Raising a lower bound with many small moment matrices: 6 electrons in 6 orbitals of formic anhydride with its C2–O3 and O3–C4 bonds stretched to 2.65 Å

Formic anhydride (C₂H₂O₃, SMILES O=COC=O, with its heavy atoms numbered from the left), with its C2–O3 and O3–C4 bonds stretched from 1.36 to 2.65 Å. It lies in the yz plane. Bond lengths in Å: O1–C2, C4–O5 1.18. We keep 6 electrons in 6 delocalized RHF/6-31G orbitals, named by their main parts, and freeze the other 32. Filled in the mean field: 1 = p(O5) + σ(C2–O3–C4), 2 = πx(C4–O5), 3 = p(O5) − σ(C2–O3–C4). Empty: 4 = p(O1) − sp(C2) − sp(C4) − p(O5), 5 = σ*(C2–O3–C4), 6 = πx*(C4–O5).

Let a_p and b_p remove an up and a down electron from orbital p, and E_pq = a_p†a_q + b_p†b_q. Then H = Σ h_pq E_pq + ½ Σ (pq|rs) (E_pq E_rs − δ_qr E_ps) is defined by these rounded integrals, with h_pq = h_qp and (pq|rs) = (qp|rs) = (rs|pq). Any others are set to zero. That can drop small repulsion integrals, apart from their mean field, which we add to h. With that and the rounding, this H is only a model of the active space. Energies are in millihartree.
h11 = −2768, h22 = −2766, h33 = −1537, h44 = −1563, h55 = −1236, h66 = −2200, h13 = −275, h14 = 138, h15 = 45, h26 = 292, h34 = 434, h35 = 148, h45 = −347
(11|11) = 596, (11|22) = 550, (11|33) = 253, (11|44) = 311, (11|55) = 215, (11|66) = 486, (22|22) = 604, (22|33) = 237, (22|44) = 292, (22|55) = 203, (22|66) = 526, (33|33) = 290, (33|44) = 284, (33|55) = 321, (33|66) = 246, (44|44) = 346, (44|55) = 279, (44|66) = 312, (55|55) = 528, (55|66) = 230, (66|66) = 562
(12|12) = 25, (13|13) = 59, (14|14) = 71, (15|15) = 21, (16|16) = 15, (23|23) = 5, (24|24) = 8, (25|25) = 3, (26|26) = 159, (34|34) = 104, (35|35) = 106, (36|36) = 6, (45|45) = 73, (46|46) = 14, (56|56) = 6
(11|13) = 104, (11|14) = −63, (11|15) = −24, (11|26) = −95, (11|34) = −134, (11|35) = −50, (11|45) = 103, (22|13) = 92, (22|14) = −52, (22|15) = −19, (22|26) = −110, (22|34) = −125, (22|35) = −47, (22|45) = 98, (33|13) = −7, (33|34) = 21, (33|35) = 15, (33|45) = −10, (44|13) = −3, (44|14) = 12, (44|15) = 13, (44|26) = 10, (44|34) = 5, (44|35) = −37, (55|13) = −30, (55|14) = 23, (55|15) = −9, (55|26) = 23, (55|34) = 10, (55|35) = 142, (66|13) = 35, (66|14) = 14, (66|15) = 15, (66|26) = 13, (66|34) = −128, (66|35) = −43, (66|45) = 110
(12|16) = −8, (12|23) = 7, (12|24) = −4, (12|25) = −2, (12|36) = −9, (12|46) = 12, (12|56) = 7, (13|14) = −57, (13|15) = −28, (13|26) = −73, (13|34) = −25, (13|35) = −14, (13|45) = 12, (14|15) = 36, (14|26) = 84, (14|34) = −7, (14|35) = 8, (14|45) = 14, (15|26) = 43, (15|34) = −2, (15|35) = −13, (15|45) = 7, (16|23) = −8, (16|24) = 10, (16|25) = 6, (16|46) = 4, (16|56) = 3, (23|24) = −5, (23|25) = −3, (24|25) = 4, (24|46) = 3, (24|56) = 3, (25|46) = 3, (25|56) = 2, (26|34) = 5, (26|35) = 7, (26|45) = 7, (34|35) = −4, (34|45) = −81, (35|45) = 3, (36|46) = −8, (36|56) = −5, (46|56) = 9

E₀ is the lowest energy of this finite-basis H for 6 electrons with total spin 0. ⟨H⟩ is linear in the moments γ_pq = ⟨E_pq⟩ and Γ(pq|rs) = ⟨E_pq E_rs⟩ − δ_qr γ_ps, the spin-free one- and two-electron reduced density matrices (RDMs). As H is real, we can take the state to be real, with γ_pq = γ_qp and Γ(pq|rs) = Γ(rs|pq) = Γ(qp|sr). Minimizing ⟨H⟩ over all values of the moments that meet a chosen set of necessary conditions is a semidefinite program, and gives a lower bound (the variational 2-RDM method, or bootstrap).

Our operators are the excitations E_pq, the triplet excitations M_pq = √6 b_p†a_q, the singlet pairs S_pq = b_q a_p + b_p a_q, the triplet pairs T_pq = √6 a_q a_p, the hole pairs S† and T†, and c_p = √2 a_p and c†. The square roots only clear fractions. Averaging a state over all directions of its spin leaves γ and Γ unchanged, so we always do so, for trial states too. Then γ and Γ determine the averages of our operators' products, through ⟨a_p†a_q⟩ = γ_pq/2, ⟨a_p†b_r†b_s a_q⟩ = [2Γ(pq|rs) + Γ(ps|rq)]/6 and ⟨a_p†a_r†a_s a_q⟩ = [Γ(pq|rs) − Γ(ps|rq)]/6, and the same with a and b exchanged.

The N-representability conditions that we impose are:
- Sum rules, two for the number of electrons and one for the total spin: Σ γ_pp = 6, Σ_r Γ(pq|rr) = 5γ_pq and Σ_r Γ(pr|rq) = −γ_pq.
- The square O†O has ⟨O†O⟩ ≥ 0 for every real combination O of the operators in a chosen basis, so that their moment matrix ⟨A†B⟩ is positive semidefinite. It has a block for each type of operator, and the constant 1 counts as type E. Complete blocks give the P (S, T), Q (S†, T†) and G (E, M) conditions.

For a cubic operator O, the three-body terms cancel in the anticommutator {O†, O} = O†O + OO†, which we take as its square. So ⟨{O†, O}⟩ ≥ 0 is one more condition on the same moments (Erdahl). Cubic operators in the basis get blocks of their own, with entries ⟨{A†, B}⟩. The blocks Ec and Ma hold the products E_pq c_r (spin 1/2) and M_pq a_r (spin 3/2), and if complete they give the T2 condition. Sc and Ta hold S_pq c_r (spin 1/2) and T_pq a_r (spin 3/2), and give T1. Not all are independent, as S_pq c_r + S_qr c_p + S_rp c_q = 0.

This H is small enough to diagonalize, so we do that first. To make a trial state, we take the main kets of the exact lowest state, and optimize and round their amplitudes. This trial state, which we don't normalize, gives an upper bound. In its kets, pq creates the singlet pair a_p†b_q† + a_q†b_p†, and pp creates a_p†b_p†.
ψ = 1000|11 22 33⟩ − 187|11 22 44⟩ − 157|11 33 66⟩ − 154|11 22 55⟩ − 58|14 26 33⟩ − 54|22 33 44⟩ + 40|11 22 34⟩ + 39|11 22 45⟩ − 33|22 33 45⟩ + 29|11 26 33⟩ + 28|14 22 33⟩ − 28|15 26 33⟩ + 27|11 44 66⟩ + 25|11 22 35⟩ + 23|14 33 66⟩ + 22|11 55 66⟩ + 16|12 33 46⟩ − 15|13 26 44⟩ − 15|22 33 66⟩ − 14|13 22 55⟩ + 14|22 44 55⟩ + 12|15 22 33⟩ + 12|15 33 66⟩ − 10|14 22 35⟩ − 10|22 33 55⟩ − 10|22 34 55⟩ + 10|33 44 66⟩ + 9|12 33 56⟩ − 8|11 26 34⟩ + 8|13 44 66⟩ + 8|14 26 55⟩ + 8|26 33 44⟩ − 7|11 33 44⟩ − 7|13 26 55⟩ + 7|15 26 44⟩ + 7|26 33 45⟩ − 6|11 26 35⟩ + 6|13 55 66⟩ − 6|15 22 44⟩ − 6|22 35 44⟩ − 5|11 45 66⟩ + 5|33 45 66⟩ − 4|11 33 45⟩ − 4|14 55 66⟩ − 3|12 46 55⟩ − 3|14 22 55⟩ − 3|15 44 66⟩ + 3|26 34 55⟩ + 3|26 35 44⟩ − 3|26 44 55⟩ + 2|12 36 55⟩ − 2|12 44 56⟩
Its energy is U ≈ −8765.481, and its correlation energy, counted from its first ket, is 95. The orbitals hold 1.96, 1.93, 1.88, 0.10, 0.06 and 0.07 electrons. By the gap we mean U minus the lower bound, and by a gain or loss a rise or fall of the lower bound. We also use E₀ to judge our progress and decide when to stop.

We start with every linear and quadratic operator in the basis. The bound is then −8774.69.

Small matrices are cheaper than large ones, so instead of enlarging that basis we now choose small sets of operators of one type, and require each set's own moment matrix to be positive semidefinite. Sets may overlap. A step can start a new set, extend one, or merge two, and its cost is the number of new entries below the diagonal. At each step we look for moves that would rule out the current minimizer, and shortlist them by cheap estimates that use ψ. We try each candidate by solving again, and keep the one that gains most for its cost. Those that we show or work through are picked afterwards: the best of each sort of move, and a random sample of the others. Choices are made before rounding, and ties or very near ties are broken arbitrarily. Gains, losses and computed bounds follow from the rounded gaps, so a very small gain or loss shows as zero. Moments, matrix entries, weights and other diagnostics are each rounded from unrounded values, so they can disagree in the last digits, or show as zero when small. Numbers are computed in floating point unless they are called proved. Proved bounds are rounded outwards, and the windows between them come from the printed numbers, as do percentages. By the minimizer we mean the optimal moments, taken near their analytic centre if they aren't unique.

Steps 1 to 10, showing only what we keep:
step | gap | choice | cost | gain
1 | 9.21 | start {S33c5, S34c5, S44c5} | 3 | 0.91
2 | 8.30 | add S33c4 to {S33c5, S34c5, S44c5} | 3 | 1.01
3 | 7.29 | start {T12a6, T23a6} | 1 | 0.18
4 | 7.11 | start {S44c3, S45c3} | 1 | 0.19
5 | 6.92 | add S55c4 to {S33c4, S33c5, S34c5, S44c5} | 4 | 0.43
6 | 6.49 | add S13c5 to {S33c4, S33c5, S34c5, S44c5, S55c4} | 5 | 0.39
7 | 6.10 | add S44c3 to {S13c5, S33c4, S33c5, S34c5, S44c5, S55c4} | 6 | 0.43
8 | 5.67 | start {S16c2, S22c4} | 1 | 0.11
9 | 5.56 | start {T13a4, T13a5} | 1 | 0.08
10 | 5.48 | start {M42a6, M52a6} | 1 | 0.05

Step 11. The gap is 5.43. We try 24 candidates, and show 5.
The minimizer has Γ(55|66) = 0.07 (0.01 in ψ) and Γ(15|22) = 0.030 (0.040 in ψ; coefficient −38 in ⟨H⟩, counting every term with this moment). For A = M52a6 and B = M12a6,
⟨{A†, A}⟩ = 3γ55 − 2Γ(22|55) + Γ(22|66) − Γ(25|52) − Γ(26|62) − 2Γ(55|66) − Γ(56|65) = 0.003
⟨{A†, B}⟩ = 3γ15 − Γ(12|25) − 2Γ(15|22) − 2Γ(15|66) − Γ(16|65) = 0.0094, ⟨{B†, B}⟩ = 3γ11 − 2Γ(11|22) − 2Γ(11|66) − Γ(12|21) − Γ(16|61) + Γ(22|66) − Γ(26|62) = 0.005
So O = A − 0.9B has ⟨{O†, O}⟩ = −0.010, against 0.0040 in ψ.
candidate | a violated O | ⟨{O†, O}⟩ | in ψ | cost | gain
merge {S44c3, S45c3} and {S13c5, S33c4, S33c5, S34c5, S44c3, S44c5, S55c4} | (no short one found with round coefficients and a sizeable violation) | – | – | 6 | 0.17
add M12a6 to {M42a6, M52a6} | M52a6 − 0.9 M12a6 | −0.010 | 0.0040 | 2 | 0.02
add S55c3 to {S13c5, S33c4, S33c5, S34c5, S44c3, S44c5, S55c4} | S33c5 + 0.7 S44c3 − 0.7 S55c3 − 0.2 S33c4 + 0.2 S44c5 | −0.014 | 0.029 | 7 | 0.19
start {M11a6, M22a6} | M22a6 + 0.3 M11a6 | −0.0039 | 0.0017 | 1 | 0.02
start {M21a2, M32a6, M61a6} | M21a2 + 0.5 M61a6 − 0.4 M32a6 | −0.0088 | 0.0087 | 3 | 0.05
We merge {S44c3, S45c3} and {S13c5, S33c4, S33c5, S34c5, S44c3, S44c5, S55c4}.

Step 12. The gap is 5.26. We try 20 candidates, and show 8.
candidate | a violated O | ⟨{O†, O}⟩ | in ψ | cost | gain
add S14c5 to {S13c5, S33c4, S33c5, S34c5, S44c3, S44c5, S45c3, S55c4} | S33c5 + 0.6 S34c5 − 0.5 S14c5 − 0.3 S33c4 + 0.2 S44c3 + 0.2 S44c5 | −0.010 | 0.022 | 8 | 0.12
add S55c3 to {S13c5, S33c4, S33c5, S34c5, S44c3, S44c5, S45c3, S55c4} | S33c5 + 0.7 S44c3 − 0.7 S55c3 − 0.2 S33c4 + 0.2 S44c5 | −0.020 | 0.029 | 8 | 0.22
start {E16c6, E42c6} | E42c6 − 0.03 E16c6 | −0.0054 | 0.012 | 1 | 0.00
start {E42c6, E46c2} | E42c6 − 0.3 E46c2 | −0.011 | 0.0062 | 1 | 0.02
start {M11a2, M12a3, M32a3, M41a6} | M32a3 + 0.8 M11a2 − 0.4 M12a3 + 0.4 M41a6 | −0.036 | 0.042 | 6 | 0.08
start {M12a3, M32a3} | M32a3 − 0.4 M12a3 | −0.010 | 0.019 | 1 | 0.02
start {M42a5, M51a6, M52a4, M62a6} | M62a6 − 0.6 M42a5 − 0.6 M51a6 − 0.6 M52a4 | −0.028 | 0.046 | 6 | 0.04
start {S24c3, S25c3} | S25c3 − 0.7 S24c3 | −0.011 | 0.0085 | 1 | 0.01
We add S55c3 to {S13c5, S33c4, S33c5, S34c5, S44c3, S44c5, S45c3, S55c4}.

The dual solution is a certificate: it writes ⟨H⟩ as the bound plus nonnegative terms, such as weighted squares. A term's slack is its value in ψ, so the slacks add up to the gap and show where the bound, or ψ, falls short. In a tight certificate, an operator's square can therefore have a large weight only if the operator nearly annihilates ψ. A certificate's split into squares isn't unique, so squares that we quote in different places can come from different splits.

Step 13. The gap is 5.04. We try 21 candidates, and show 8.
Terms with most slack, taking at most one from each block: the square of E26 + 0.72 E14 + 0.37 E15 − 0.45 + … with weight 187 has 1.5; the square of T16† + 0.59 T24† + 0.24 T25† − 0.16 T12† + … with weight 33 has 0.35.
The minimizer has γ55 = 0.067 (0.057 in ψ) and γ44 = 0.106 (0.099 in ψ). For A = T14a5 and B = T13a5,
⟨{A†, A}⟩ = 6 − 3γ11 − 3γ44 − 3γ55 + Γ(11|44) + Γ(11|55) − Γ(14|41) − Γ(15|51) + Γ(44|55) − Γ(45|54) = 0
⟨{A†, B}⟩ = −3γ34 + Γ(11|34) − Γ(13|41) + Γ(34|55) − Γ(35|54) = 0.0051, ⟨{B†, B}⟩ = 6 − 3γ11 − 3γ33 − 3γ55 + Γ(11|33) + Γ(11|55) − Γ(13|31) − Γ(15|51) + Γ(33|55) − Γ(35|53) = 0.014
So O = A − 0.3B has ⟨{O†, O}⟩ = −0.0018, against 0.0031 in ψ.
candidate | a violated O | ⟨{O†, O}⟩ | in ψ | cost | gain
add S11c3 to {S13c5, S33c4, S33c5, S34c5, S44c3, S44c5, S45c3, S55c3, S55c4} | S45c3 − 0.6 S55c3 + 0.5 S44c3 + 0.07 S11c3 − 0.04 S55c4 | −0.024 | 0.011 | 9 | 0.32
add S15c4 to {S13c5, S33c4, S33c5, S34c5, S44c3, S44c5, S45c3, S55c3, S55c4} | S34c5 + 0.9 S45c3 + 0.6 S15c4 − 0.2 S33c4 − 0.05 S55c4 | −0.0088 | 0.013 | 9 | 0.15
add T23a6 to {T13a4, T13a5} | T23a6 + 0.8 T13a4 + 0.6 T13a5 | −0.0058 | 0.00073 | 2 | 0.04
start {E16c6, E42c6} | E42c6 − 0.03 E16c6 | −0.0051 | 0.012 | 1 | 0.01
start {E32c2, E42c6} | E42c6 + 0.2 E32c2 | −0.0088 | 0.019 | 1 | 0.01
start {E42c6, E46c2} | E42c6 − 0.3 E46c2 | −0.011 | 0.0062 | 1 | 0.03
start {M12a3, M32a3} | M32a3 − 0.3 M12a3 | −0.0064 | 0.017 | 1 | 0.01
start {T13a5, T14a5} | T14a5 − 0.3 T13a5 | −0.0018 | 0.0031 | 1 | 0.02
We add S11c3 to {S13c5, S33c4, S33c5, S34c5, S44c3, S44c5, S45c3, S55c3, S55c4}.

Step 14. The gap is 4.72. We try 19 candidates, and show 5.
Slack in each block or other part of the certificate, leaving out any that rounds to zero: E 2.44, M 0.32, S 0.41, S† 0.41, T 0.03, T† 0.50, Ma 0.01, Sc 0.41, Ta 0.19.
The minimizer has Γ(55|66) = 0.08 (0.01 in ψ). For A = M54a6, B = M45a6 and C = M12a5,
⟨{A†, A}⟩ = 3γ55 − 2Γ(44|55) + Γ(44|66) − Γ(45|54) − Γ(46|64) − 2Γ(55|66) − Γ(56|65) = 0.112
⟨{A†, B}⟩ = −3Γ(45|45) = −0.168, ⟨{B†, B}⟩ = 3γ44 − 2Γ(44|55) − 2Γ(44|66) − Γ(45|54) − Γ(46|64) + Γ(55|66) − Γ(56|65) = 0.290
⟨{A†, C}⟩ = 0, ⟨{B†, C}⟩ = Γ(12|64) + 2Γ(14|62) = 0.086, ⟨{C†, C}⟩ = 3γ11 − 2Γ(11|22) − 2Γ(11|55) − Γ(12|21) − Γ(15|51) + Γ(22|55) − Γ(25|52) = 0.090
So O = A + 0.7B − 0.6C has ⟨{O†, O}⟩ = −0.021, against 0.059 in ψ.
candidate | a violated O | ⟨{O†, O}⟩ | in ψ | cost | gain
add T23a6 to {T13a4, T13a5} | T23a6 + 0.8 T13a4 + 0.6 T13a5 | −0.0051 | 0.00073 | 2 | 0.04
start {M11a6, M22a6} | M22a6 + 0.4 M11a6 | −0.0044 | 0.0046 | 1 | 0.02
start {M12a5, M44a6, M45a6, M54a6} | M54a6 + 0.7 M45a6 − 0.5 M12a5 − 0.4 M44a6 | −0.033 | 0.051 | 6 | 0.05
start {M12a5, M45a6, M54a6} | M54a6 + 0.7 M45a6 − 0.6 M12a5 | −0.021 | 0.059 | 3 | 0.02
start {S22c5, S66c5} | S22c5 + 0.16 S66c5 | −0.025 | 0.21 | 1 | 0.00
We add T23a6 to {T13a4, T13a5}.

Step 15. The gap is 4.68. We try 19 candidates, and show 6.
candidate | a violated O | ⟨{O†, O}⟩ | in ψ | cost | gain
add S14c5 to {S11c3, S13c5, S33c4, S33c5, S34c5, S44c3, S44c5, S45c3, S55c3, S55c4} | S33c5 + S34c5 − 0.5 S14c5 − 0.3 S33c4 + 0.21 S44c5 + 0.2 S44c3 | −0.0074 | 0.020 | 10 | 0.16
start {E32c2, E42c6} | E42c6 + 0.2 E32c2 | −0.0055 | 0.019 | 1 | 0.01
start {M11a6, M22a6} | M22a6 + 0.4 M11a6 | −0.0043 | 0.0046 | 1 | 0.02
start {M12a5, M44a6, M45a6, M54a6} | M54a6 + 0.7 M45a6 − 0.6 M12a5 − 0.4 M44a6 | −0.033 | 0.059 | 6 | 0.05
start {M12a6, M21a6} | M12a6 + 0.2 M21a6 | −0.0041 | 0.0024 | 1 | 0.02
start {S13c4, S26c4, S56c2, S66c1} | S26c4 − 0.8 S56c2 − 0.7 S66c1 − 0.6 S13c4 | −0.026 | 0.036 | 6 | 0.05
We start {M11a6, M22a6}.

Step 16. The gap is 4.66. We try 18 candidates, and show 6.
candidate | a violated O | ⟨{O†, O}⟩ | in ψ | cost | gain
add S14c5 to {S11c3, S13c5, S33c4, S33c5, S34c5, S44c3, S44c5, S45c3, S55c3, S55c4} | S33c5 + 0.9 S34c5 − 0.5 S14c5 − 0.3 S33c4 + 0.2 S44c3 + 0.2 S44c5 | −0.0071 | 0.020 | 10 | 0.17
add S15c4 to {S11c3, S13c5, S33c4, S33c5, S34c5, S44c3, S44c5, S45c3, S55c3, S55c4} | S34c5 + 0.6 S15c4 + 0.6 S45c3 + 0.2 S33c5 + 0.06 S44c5 | −0.0042 | 0.0080 | 10 | 0.10
start {E35c5, E55c3, E66c3} | E55c3 − 0.5 E66c3 − 0.3 E35c5 | −0.026 | 0.080 | 3 | 0.02
start {M21a5, M64a5} | M64a5 + 0.6 M21a5 | −0.014 | 0.090 | 1 | 0.01
start {S13c4, S26c4, S56c2, S66c1} | S26c4 − 0.8 S56c2 − 0.7 S66c1 − 0.5 S13c4 | −0.025 | 0.033 | 6 | 0.05
start {S22c6, S66c2} | S66c2 − 0.7 S22c6 | −0.0087 | 0.0032 | 1 | 0.03
We start {S22c6, S66c2}.

Step 17. The gap is 4.63. We try 19 candidates, and show 7.
The minimizer has Γ(44|66) = 0.06 (0.02 in ψ). For A = E42c6 and B = E46c2,
⟨{A†, A}⟩ = 2γ44 + Γ(22|66) + 2Γ(24|42) − Γ(44|66) = 0.0014
⟨{A†, B}⟩ = −γ44 − Γ(24|42) + Γ(26|62) − Γ(46|64) = 0.018, ⟨{B†, B}⟩ = 2γ44 − Γ(22|44) + Γ(22|66) + 2Γ(46|64) = 0.050
So O = A − 0.3B has ⟨{O†, O}⟩ = −0.0049, against 0.0062 in ψ.
candidate | a violated O | ⟨{O†, O}⟩ | in ψ | cost | gain
add M12a4 to {M11a6, M22a6} | M22a6 + 0.6 M11a6 + 0.3 M12a4 | −0.0037 | 0.0077 | 2 | 0.03
add M62a6 to {M11a6, M22a6} | M22a6 − 0.4 M62a6 + 0.3 M11a6 | −0.0031 | 0.0024 | 2 | 0.03
add S14c5 to {S11c3, S13c5, S33c4, S33c5, S34c5, S44c3, S44c5, S45c3, S55c3, S55c4} | S33c5 + S34c5 − 0.5 S14c5 − 0.3 S33c4 + 0.2 S44c3 + 0.2 S44c5 | −0.0072 | 0.020 | 10 | 0.17
add S11c2 to {S22c6, S66c2} | S66c2 − 0.6 S22c6 + 0.03 S11c2 | −0.0069 | 0.0034 | 2 | 0.04
start {E35c5, E55c3, E66c3} | E55c3 − 0.5 E66c3 − 0.3 E35c5 | −0.024 | 0.080 | 3 | 0.01
start {E42c6, E46c2} | E42c6 − 0.3 E46c2 | −0.0049 | 0.0062 | 1 | 0.00
start {M42a5, M51a6, M52a4, M62a6} | M62a6 − 0.7 M51a6 − 0.6 M42a5 − 0.6 M52a4 | −0.031 | 0.056 | 6 | 0.06
We add S11c2 to {S22c6, S66c2}.

Step 18. The gap is 4.59. We try 21 candidates, and show 7.
candidate | a violated O | ⟨{O†, O}⟩ | in ψ | cost | gain
add M52a4 to {M11a6, M22a6} | M22a6 + 0.3 M11a6 − 0.07 M52a4 | −0.0016 | 0.0029 | 2 | 0.02
add M62a6 to {M11a6, M22a6} | M22a6 − 0.5 M62a6 + 0.3 M11a6 | −0.0032 | 0.0027 | 2 | 0.04
add S15c4 to {S11c3, S13c5, S33c4, S33c5, S34c5, S44c3, S44c5, S45c3, S55c3, S55c4} | S34c5 + 0.6 S15c4 + 0.6 S33c5 − 0.2 S33c4 + 0.2 S44c3 + 0.14 S44c5 | −0.0031 | 0.012 | 10 | 0.09
add S34c2 to {S11c2, S22c6, S66c2} | S66c2 − 0.6 S22c6 − 0.2 S34c2 + 0.03 S11c2 | −0.0051 | 0.0051 | 3 | 0.04
start {M12a3, M21a3, M32a3} | M32a3 − 0.4 M12a3 − 0.3 M21a3 | −0.013 | 0.030 | 3 | 0.02
start {M42a5, M51a6, M52a4, M62a6} | M62a6 − 0.6 M42a5 − 0.6 M51a6 − 0.5 M52a4 | −0.027 | 0.047 | 6 | 0.06
start {T13a4, T14a5} | T14a5 + 0.8 T13a4 | −0.0049 | 0.0040 | 1 | 0.01
We add M62a6 to {M11a6, M22a6}.

Step 19. The gap is 4.55. We try 21 candidates, and show 7.
The minimizer has Γ(66|66) = 0.061 (0.049 in ψ) and Γ(16|61) = −0.077 (−0.067 in ψ; coefficient 15 in ⟨H⟩). For A = M62a6, B = M11a2 and C = M22a6,
⟨{A†, A}⟩ = 3γ66 − Γ(22|66) − 2Γ(26|62) − 3Γ(66|66) = 0.0106
⟨{A†, B}⟩ = Γ(11|66) + 2Γ(16|61) = −0.0228, ⟨{B†, B}⟩ = 3γ11 − 3Γ(11|11) − Γ(11|22) − 2Γ(12|21) = 0.047
⟨{A†, C}⟩ = 3γ26 − 3Γ(22|26) − 3Γ(26|66) = 0.0047, ⟨{B†, C}⟩ = Γ(11|26) + 2Γ(12|61) = 0.003, ⟨{C†, C}⟩ = 3γ22 − 3Γ(22|22) − Γ(22|66) − 2Γ(26|62) = 0.011
So O = A + 0.5B − 0.5C has ⟨{O†, O}⟩ = −0.0039, against 0.0064 in ψ.
candidate | a violated O | ⟨{O†, O}⟩ | in ψ | cost | gain
add M11a2 to {M11a6, M22a6, M62a6} | M62a6 + 0.5 M11a2 − 0.5 M22a6 | −0.0039 | 0.0064 | 3 | 0.09
add S14c5 to {S11c3, S13c5, S33c4, S33c5, S34c5, S44c3, S44c5, S45c3, S55c3, S55c4} | S33c5 + 0.9 S34c5 − 0.5 S14c5 − 0.3 S33c4 + 0.2 S44c3 + 0.2 S44c5 | −0.0079 | 0.020 | 10 | 0.17
add S15c4 to {S11c3, S13c5, S33c4, S33c5, S34c5, S44c3, S44c5, S45c3, S55c3, S55c4} | S34c5 + 0.6 S15c4 + 0.6 S33c5 − 0.2 S33c4 + 0.2 S44c3 + 0.15 S44c5 | −0.0028 | 0.012 | 10 | 0.08
add S45c1 to {S11c3, S13c5, S33c4, S33c5, S34c5, S44c3, S44c5, S45c3, S55c3, S55c4} | S45c3 − 0.8 S33c5 − 0.5 S45c1 + 0.3 S33c4 − 0.3 S44c3 − 0.16 S44c5 | −0.0061 | 0.011 | 10 | 0.10
start {M42a5, M51a6, M52a4, M62a6} | M62a6 − 0.6 M42a5 − 0.6 M51a6 − 0.5 M52a4 | −0.025 | 0.047 | 6 | 0.05
start {S13c6, S34c2, S44c2, S66c2} | S66c2 + 0.9 S13c6 − 0.7 S34c2 − 0.2 S44c2 | −0.056 | 0.049 | 6 | 0.08
start {S24c3, S25c3} | S25c3 − 0.7 S24c3 | −0.0056 | 0.0085 | 1 | 0.00
We add M11a2 to {M11a6, M22a6, M62a6}.

Step 20. The gap is 4.46. We try 20 candidates, and show 5.
The minimizer has Γ(22|55) = 0.06 (0.11 in ψ) and Γ(22|45) = 0.002 (−0.028 in ψ; coefficient 196 in ⟨H⟩). For A = S25c3 and B = S24c3,
⟨{A†, A}⟩ = 4 − 2γ22 − 2γ33 − 2γ55 + Γ(22|33) + 2Γ(22|55) + 2Γ(25|52) + Γ(33|55) = 0.031
⟨{A†, B}⟩ = −2γ45 + 2Γ(22|45) + 2Γ(24|52) + Γ(33|45) = 0.0547, ⟨{B†, B}⟩ = 4 − 2γ22 − 2γ33 − 2γ44 + Γ(22|33) + 2Γ(22|44) + 2Γ(24|42) + Γ(33|44) = 0.077
So O = A − 0.7B has ⟨{O†, O}⟩ = −0.0079, against 0.0085 in ψ.
candidate | a violated O | ⟨{O†, O}⟩ | in ψ | cost | gain
add S14c5 to {S11c3, S13c5, S33c4, S33c5, S34c5, S44c3, S44c5, S45c3, S55c3, S55c4} | S33c5 + 0.8 S34c5 − 0.5 S14c5 − 0.3 S33c4 + 0.2 S44c3 + 0.2 S44c5 | −0.0064 | 0.020 | 10 | 0.14
start {M21a4, M21a5, M64a5} | M21a5 + M64a5 + 0.8 M21a4 | −0.040 | 0.10 | 3 | 0.04
start {M21a5, M64a5} | M64a5 + 0.6 M21a5 | −0.0089 | 0.090 | 1 | 0.00
start {M42a5, M51a6, M52a4, M62a6} | M62a6 − 0.7 M51a6 − 0.6 M42a5 − 0.6 M52a4 | −0.029 | 0.056 | 6 | 0.04
start {S24c3, S25c3} | S25c3 − 0.7 S24c3 | −0.0079 | 0.0085 | 1 | 0.00
We add S14c5 to {S11c3, S13c5, S33c4, S33c5, S34c5, S44c3, S44c5, S45c3, S55c3, S55c4}.

Step 21. The gap is 4.32. We try 18 candidates, and show 8.
The minimizer has Γ(55|66) = 0.07 (0.01 in ψ). For A = M54a6, B = M45a6 and C = M12a5,
⟨{A†, A}⟩ = 3γ55 − 2Γ(44|55) + Γ(44|66) − Γ(45|54) − Γ(46|64) − 2Γ(55|66) − Γ(56|65) = 0.121
⟨{A†, B}⟩ = −3Γ(45|45) = −0.168, ⟨{B†, B}⟩ = 3γ44 − 2Γ(44|55) − 2Γ(44|66) − Γ(45|54) − Γ(46|64) + Γ(55|66) − Γ(56|65) = 0.285
⟨{A†, C}⟩ = 0, ⟨{B†, C}⟩ = Γ(12|64) + 2Γ(14|62) = 0.089, ⟨{C†, C}⟩ = 3γ11 − 2Γ(11|22) − 2Γ(11|55) − Γ(12|21) − Γ(15|51) + Γ(22|55) − Γ(25|52) = 0.098
So O = A + 0.8B − 0.6C has ⟨{O†, O}⟩ = −0.016, against 0.054 in ψ.
candidate | a violated O | ⟨{O†, O}⟩ | in ψ | cost | gain
add S34c2 to {S11c2, S22c6, S66c2} | S66c2 − 0.3 S22c6 − 0.2 S34c2 + 0.03 S11c2 | −0.0045 | 0.0045 | 3 | 0.04
start {M12a5, M22a6, M45a6, M54a6} | M54a6 + 0.9 M22a6 − 0.8 M12a5 + 0.8 M45a6 | −0.053 | 0.081 | 6 | 0.04
start {M12a5, M45a6, M54a6} | M54a6 + 0.8 M45a6 − 0.6 M12a5 | −0.016 | 0.054 | 3 | 0.02
start {M12a5, M45a6, M54a6, M62a6} | M54a6 + 0.8 M45a6 − 0.8 M62a6 − 0.6 M12a5 | −0.045 | 0.056 | 6 | 0.05
start {M21a4, M21a5, M64a5} | M21a5 + M64a5 + 0.7 M21a4 | −0.040 | 0.094 | 3 | 0.05
start {M21a5, M64a5} | M64a5 + 0.6 M21a5 | −0.010 | 0.090 | 1 | 0.01
start {S24c3, S25c3} | S25c3 − 0.8 S24c3 | −0.014 | 0.010 | 1 | 0.01
start {S24c6, S66c1} | S24c6 + 0.2 S66c1 | −0.0045 | 0.0078 | 1 | 0.01
We start {M21a4, M21a5, M64a5}.

Step 22. The gap is 4.27. We try 19 candidates, and show 7.
candidate | a violated O | ⟨{O†, O}⟩ | in ψ | cost | gain
add M33a6 to {M11a2, M11a6, M22a6, M62a6} | M22a6 + 0.5 M33a6 + 0.3 M11a6 − 0.3 M62a6 | −0.0062 | 0.0058 | 4 | 0.03
add S34c2 to {S11c2, S22c6, S66c2} | S66c2 − 0.2 S34c2 + 0.03 S11c2 | −0.0033 | 0.0042 | 3 | 0.04
add S45c1 to {S11c3, S13c5, S14c5, S33c4, S33c5, S34c5, S44c3, S44c5, S45c3, S55c3, S55c4} | S45c3 − 0.24 S55c3 − 0.2 S45c1 + 0.04 S11c3 − 0.02 S44c5 − 0.02 S55c4 | −0.0020 | 0.0031 | 11 | 0.07
start {E42c6, E46c2} | E42c6 − 0.3 E46c2 | −0.0055 | 0.0062 | 1 | 0.01
start {M12a3, M32a3} | M32a3 − 0.3 M12a3 | −0.010 | 0.017 | 1 | 0.01
start {S13c6, S34c2, S66c2} | S66c2 + 0.7 S13c6 − 0.6 S34c2 | −0.026 | 0.031 | 3 | 0.03
start {S24c3, S25c3} | S25c3 − 0.7 S24c3 | −0.0053 | 0.0085 | 1 | 0.01
We add S34c2 to {S11c2, S22c6, S66c2}.

We stop here to keep the program small. We end with 8 sets and 76 entries, for which the bound is −8769.71 and the gap is 4.23:
set | loss if removed
M42a6, M52a6 | 0.00
M11a2, M11a6, M22a6, M62a6 | 0.17
M21a4, M21a5, M64a5 | 0.05
S16c2, S22c4 | 0.00
S11c3, S13c5, S14c5, S33c4, S33c5, S34c5, S44c3, S44c5, S45c3, S55c3, S55c4 | 4.37
S11c2, S22c6, S34c2, S66c2 | 0.12
T12a6, T23a6 | 0.17
T13a4, T13a5, T23a6 | 0.30
Merging all the sets of each type would take 178 entries and leave a gap of 4.17.

Completing every cubic block would leave a gap of 0.529.

The sum-of-squares certificate for the conditions that we chose, rounded to rational numbers and verified in exact arithmetic, proves E₀ ≥ −8769.72. These are some of its main squares:
weight | operator | slack
235 | E26 + 0.42 E14 + 0.34 E55 − 0.36 + … | 1.25
83 | E14 + 0.57 E15 − 0.21 E13 + 0.2 E66 + … | 0.41
71 | S55 − 0.7 S45 + 0.63 S44 + 0.44 S34 + … | 0.11
52 | S22† − 0.4 S26† + 0.16 S66† + 0.16 S11† + … | 0.07
27 | S45c3 − 0.49 S34c5 − 0.29 S55c3 − 0.22 S33c5 + … | 0.14
21 | S33c5 + 0.85 S34c5 + 0.61 S44c3 − 0.56 S33c4 + … | 0.12
To see why S22† and S66† go together, note that S22†|11 33 66⟩ = S66†|11 22 33⟩. These kets have amplitudes −157 and 1000 in ψ, so they cancel in S22† + 0.16 S66†. Its square averages to 0.0084 in ψ, against 0.10 for S22† alone.
Since S45c3 takes an electron from the nearly empty σ*(C2–O3–C4), and its adjoint puts an electron into the nearly full orbital 3, both nearly annihilate ψ, and its square averages to only 0.025 there.
Since S34c5 takes an electron from the nearly empty σ*(C2–O3–C4), and its adjoint puts an electron into the nearly full orbital 3, both nearly annihilate ψ, and its square averages to only 0.020 there.

With the trial state, we have proved −8769.72 ≤ E₀ ≤ −8765.48, a window of 4.24, or 4.5% of ψ's correlation energy. Our earlier diagonalization gave E₀ ≈ −8765.67, so the lower bound is off by 4.05 and the upper by 0.19.